The order of the low levels of H₅³⁺ (fan of three triangles, R = 3 bohr)

Two electrons move in the continuum around fixed nuclei: H(2), H(3), H(4) and H(5) follow each other at steps of 60° on a circle of radius R about H(1), where R = 3. In atomic units Ĥ = h₁ + h₂ + 1/r₁₂, with h = −∇²/2 − 1/r_H(1) − 1/r_H(2) − 1/r_H(3) − 1/r_H(4) − 1/r_H(5). Energies omit the nuclear repulsion, 7·1/3 + 2·1/5.196 + 1/6 ≈ 2.885. The point group is C2v, with H(1) at (0, 0, −1.04), H(2) at (0, 3.00, −1.04) and H(3) at (0, 1.50, 1.56) and the others placed by symmetry. Levels are numbered 1¹A₁, 2¹A₁, … in each sector. How much of their order can be proved?

Bounds are rounded outwards (lower ones down, upper ones up). Gaps come from the printed numbers.

The states of h below −0.541 are counted by the eigenvalues above 1 of its Birman–Schwinger kernel. Expanding that in 1425 Sturmians, with a bound on the rest, shows that eigenvalue number 31 is at most 0.989, so there are only 30: 13×a₁ + 8×b₂ + 6×b₁ + 3×a₂. Gaussian orbitals |i⟩ approximate those, and 4×a₁ + 2×b₂ + a₂ + b₁ more allow for correlation. Bounds on their residuals prove h ≥ Σ eᵢ|i⟩⟨i| − 0.541(1 − P), where P projects on all 38. These are the main ones used below, with their radius about the centre of charge, their mean inverse distance from each kind of centre (which shows where they sit) and their e:

orbital | √⟨r²⟩ | ⟨1/r_H(1)⟩ | ⟨1/r_H(2)⟩ | ⟨1/r_H(3)⟩ | e
1a₁ | 1.93 | 0.75 | 0.33 | 0.49 | −1.9413
1b₂ | 2.72 | 0.38 | 0.43 | 0.52 | −1.6633
2a₁ | 2.32 | 0.67 | 0.30 | 0.57 | −1.6183
3a₁ | 3.21 | 0.47 | 0.60 | 0.29 | −1.4315
2b₂ | 3.1 | 0.34 | 0.47 | 0.53 | −1.3957
1b₁ | 2.7 | 0.42 | 0.28 | 0.35 | −1.2260

Without repulsion a configuration has its bare energy, the sum of its e. A state with an electron outside P is only known to lie above −1.9413 − 0.541 = −2.4823, a ceiling on every bound from these orbitals. Bazley's projection restores part of the repulsion: by Cauchy–Schwarz, 1/r₁₂ is at least the operator that is (Q r₁₂ Q)⁻¹ on a set Q of configurations and 0 elsewhere, so that replacement lowers every level. Here Q holds all 1444 products, and the true Ĥ in the same space gives upper bounds (30 s). Each gap is relative to the level's distance below the one-electron ion at −1.939.

level | leading configuration (uncertified) | its bare energy | lower | upper | gap
1¹A₁ | (1a₁)² 88% | −1.9413 − 1.9413 = −3.8826 | −3.453 | −3.439 | 0.93%
1³B₂ | 1a₁ 1b₂ 96% | −1.9413 − 1.6633 = −3.6046 | −3.311 | −3.303 | 0.59%
1³A₁ | 1a₁ 2a₁ 96% | −1.9413 − 1.6183 = −3.5596 | −3.236 | −3.226 | 0.78%
1¹B₂ | 1a₁ 1b₂ 88% | −1.9413 − 1.6633 = −3.6046 | −3.193 | −3.175 | 1.5%
2¹A₁ | 1a₁ 2a₁ 52% | −1.9413 − 1.6183 = −3.5596 | −3.108 | −3.090 | 1.6%
2³A₁ | 1a₁ 3a₁ 95% | −1.9413 − 1.4315 = −3.3728 | −3.077 | −3.065 | 1.1%
2¹B₂ | 1a₁ 2b₂ 58% | −1.9413 − 1.3957 = −3.3370 | −3.062 | −3.052 | 0.90%
3¹A₁ | (1b₂)² 38% | −1.6633 − 1.6633 = −3.3266 | −3.062 | −3.045 | 1.5%
2³B₂ | 1a₁ 2b₂ 94% | −1.9413 − 1.3957 = −3.3370 | −3.030 | −3.016 | 1.3%
3³B₂ | 1b₂ 2a₁ 95% | −1.6633 − 1.6183 = −3.2816 | −2.970 | −2.959 | 1.1%
4¹A₁ | (1b₂)² 43% | −1.6633 − 1.6633 = −3.3266 | −2.921 | −2.896 | 2.6%
3¹B₂ | 1b₂ 2a₁ 45% | −1.6633 − 1.6183 = −3.2816 | −2.864 | −2.838 | 2.9%
5¹A₁ | (2a₁)² 68% | −1.6183 − 1.6183 = −3.2366 | −2.854 | −2.835 | 2.1%
1³B₁ | 1a₁ 1b₁ 95% | −1.9413 − 1.2260 = −3.1673 | −2.851 | −2.839 | 1.3%
4³B₂ | 1b₂ 3a₁ 92% | −1.6633 − 1.4315 = −3.0948 | −2.840 | −2.829 | 1.2%
3³A₁ | 1b₂ 2b₂ 65% | −1.6633 − 1.3957 = −3.0590 | −2.812 | −2.800 | 1.4%
1¹B₁ | 1a₁ 1b₁ 89% | −1.9413 − 1.2260 = −3.1673 | −2.803 | −2.784 | 2.2%

The same calculation puts every other level at −2.758 or above, so exactly 9·1 + 8·3 = 33 states lie lower, counting each level's spin and spatial degeneracy. The proved order is 1¹A₁ < 1³B₂ < 1³A₁ < 1¹B₂ < 2¹A₁ < 2³A₁ < {2¹B₂, 3¹A₁} < 2³B₂ < 3³B₂ < 4¹A₁ < {3¹B₂, 5¹A₁, 1³B₁, 4³B₂} < {3³A₁, 1¹B₁}, with overlapping enclosures in braces. Repulsion puts 4³B₂ below 1¹B₁, although 1b₂ 3a₁ starts 0.0725 above 1a₁ 1b₁.

Separate Temple–Lehmann bounds with correlated Gaussians narrow 1¹A₁ to [−3.441296, −3.441157], 1³B₂ to [−3.304636, −3.304500], 1³A₁ to [−3.227840, −3.227560] and 2³A₁ to [−3.06743, −3.06673].

Where one configuration makes up at least half of both a triplet and a singlet of the same symmetry, the best of these enclosures test Hund's rule. The means are those of the pure configuration in each spin:

configuration | levels | ⟨r₁₂⟩ | ⟨1/r₁₂⟩ | singlet − triplet | lower level
1a₁ 1b₂ | 1³B₂, 1¹B₂ | 3.60, 2.58 | 0.316, 0.500 | [0.111500, 0.129636] | triplet
1a₁ 2a₁ | 1³A₁, 2¹A₁ | 3.27, 2.27 | 0.345, 0.598 | [0.119560, 0.137840] | triplet
1a₁ 2b₂ | 2³B₂, 2¹B₂ | 3.43, 3.31 | 0.330, 0.408 | [−0.046, −0.022] | singlet
1a₁ 1b₁ | 1³B₁, 1¹B₁ | 3.32, 2.90 | 0.347, 0.438 | [0.036, 0.067] | triplet